A donor in a parabolic dot

The confinement has ω_x = 2, ω_y = 2 and ω_z = 1. In effective atomic units and without spin, H = ½p² + 2x² + 2y² + ½z² − 1/r. Enclose E, the lowest level with L_z = m = 0 and odd parity under z → −z, in the 3D continuum.

Bounds, including intermediate ones, are rounded outwards (lower ones down, upper ones up). Gaps and percentages come from the printed numbers.

Expanded, H = H₀ − 1/r with H₀ = ½p² + 2ρ² + ½z², where ρ² = x² + y². Its transverse frequency is 2. Its spectrum in the sector starts at E₀ = 2 + 1.5·1 = 3.5.

Dropping the harmonic terms leaves the Coulomb level n = 2, so E ≥ −1/8. Giving 0.12p² to the attraction puts its level n = 2 at −0.125/0.24. Then H₀ − 0.12p² starts at 3.5·√0.76 ≥ 3.0512. Together, E ≥ 2.5303. From above, the trial function r e^(−λr) with nℓ = 2p has ⟨H⟩ = 0.5λ² − 0.5λ + 8.25/λ², and λ = 2.2 gives E ≤ 3.0246.

To prove E ≥ ε, show that H − ε has no negative eigenvalue. For a share t of the kinetic energy, write H − ε = [t(p² + λ²)/2 − 1/r] + W. The bracket is diagonal in the Sturmians, which are Coulomb functions with the common exponent λ and ⟨1/r⟩ = 1. Its entries are tλn − 1, with n = radial nodes + ℓ + 1, so only the first few are negative. If W ≥ 0, then W ≥ WP(PWP)⁻¹PW for any projector P (Aronszajn), and with P on a few Sturmians that leaves a finite matrix. For one function φ, with w = ⟨s, Wφ⟩ on each Sturmian s, the determinant changes sign, so that one negative eigenvalue is lifted, if ⟨φ, Wφ⟩ + Σw²/(tλn − 1) < 0. Sturmians left out of a table have w = 0.

Take t = 0.1831, λ = 2.5 and ε = 2.589. Then H₀ − 0.09155p² starts at 3.5·√0.8169 ≥ 3.1633. That is at least ε + tλ²/2 = 3.1611875, so W ≥ 0. For the single Sturmian φ with nℓ = 2p,
  Wφ = [4.0845/r − 5.714 + 2ρ² + ½z²]φ.
The table has each operator's element between s and φ at λ = 1. By scaling, w is their sum with the weights −5.714/2.5 = −2.2856, 2/2.5³ = 0.128 and 0.5/2.5³ = 0.032, plus 4.0845 for s = φ.
s (nℓ) | overlap | ρ² | z² | w | tλn − 1 | w²/(tλn − 1)
2p | 2 | 6 | 9 | 0.5693 | −0.0845 | −3.836
3p | −1 | −9 | −27/2 | 0.7016 | 0.37325 | 1.319
4p | 0 | 9√10/5 | 27√10/10 | 1.002 | 0.831 | 1.208
4f | 0 | −12√10/5 | 12√10/5 | −0.7286 | 0.831 | 0.6388
5p | 0 | −3√5/5 | −9√5/10 | −0.2361 | 1.28875 | 0.04325
5f | 0 | 6√5/5 | −6√5/5 | 0.2576 | 1.28875 | 0.05149
The last column and ⟨φ, Wφ⟩ = 0.5693 add up to −0.0062 < 0. That lifts the bracket's only negative entry, so E ≥ 2.589.

Now P takes all Sturmians with n ≤ N. The upper bound is Rayleigh–Ritz's in the same shells, with its own λ, and both are checked in interval arithmetic.
N | functions | λ | t | lower | upper | gap/binding | seconds, given λ
2 | 1 | 2.5 | 0.1832 | 2.590 | 3.03 | 0.49 | 0.03
3 | 2 | 3.5 | 0.114 | 2.594 | 2.82 | 0.25 | 0.02
4 | 4 | 2.8 | 0.1561 | 2.6028 | 2.654 | 0.057 | 0.03
6 | 9 | 2.8 | 0.1558 | 2.60459 | 2.6107 | 0.0068 | 0.03
8 | 16 | 4 | 0.09137 | 2.605312 | 2.60580 | 5.5e-4 | 0.04
11 | 30 | 5 | 0.06265 | 2.605376 | 2.6054085 | 3.6e-5 | 0.05
15 | 56 | 6 | 0.04524 | 2.60540218 | 2.60540262 | 4.9e-7 | 0.08
The binding energy obeys 0.89459738 ≤ E₀ − E ≤ 0.89459782, and relative gaps use its lower end. The earlier lower bounds fall short of the best upper one by 305% (free atom), 8.4% (shared kinetic energy) and 1.8% (one-function projection).

Keeping only the lowest angular momenta, at N = 11 and the same λ, with t searched afresh:
max ℓ | its weight in ψ at N = 15 (uncertified) | lower | upper
1 | 0.9549 | 2.594 | 2.76
3 | 0.0435 | 2.60517 | 2.6149
5 | 0.0015 | 2.605352 | 2.60588
7 | 5.1e-5 | 2.605370 | 2.605428

The best Ritz function's moments (uncertified), with the first trial's in brackets, are ⟨1/r⟩ ≈ 0.942 (1.10), ⟨ρ²⟩ ≈ 0.463 (0.620) and ⟨z²⟩ ≈ 1.22 (0.930).

Other levels, bounded the same way:
sector | level | lower | upper | level − E ≥ | ≤
m = 0, even in z | 1 | 0.89054 | 0.89055 | −1.71487 | −1.71485
m = 1, even in z | 1 | 3.47509 | 3.47512 | 0.86968 | 0.86972
m = 1, odd in z | 1 | 4.76126 | 4.76131 | 2.15585 | 2.15591

The sector's lowest level of H + gρ² is concave in g, and its slope is the mean ⟨ρ²⟩. So the chords between lower bounds at ±g and E ≤ 2.60540262 enclose that mean.
g | lower at g | lower at −g | mean ≥ | ≤
0.6 | 2.86658644 | 2.30512399 | 0.435 | 0.501
0.06 | 2.63300909 | 2.57741423 | 0.4601 | 0.4665
0.006 | 2.60817975 | 2.60262079 | 0.46285 | 0.46364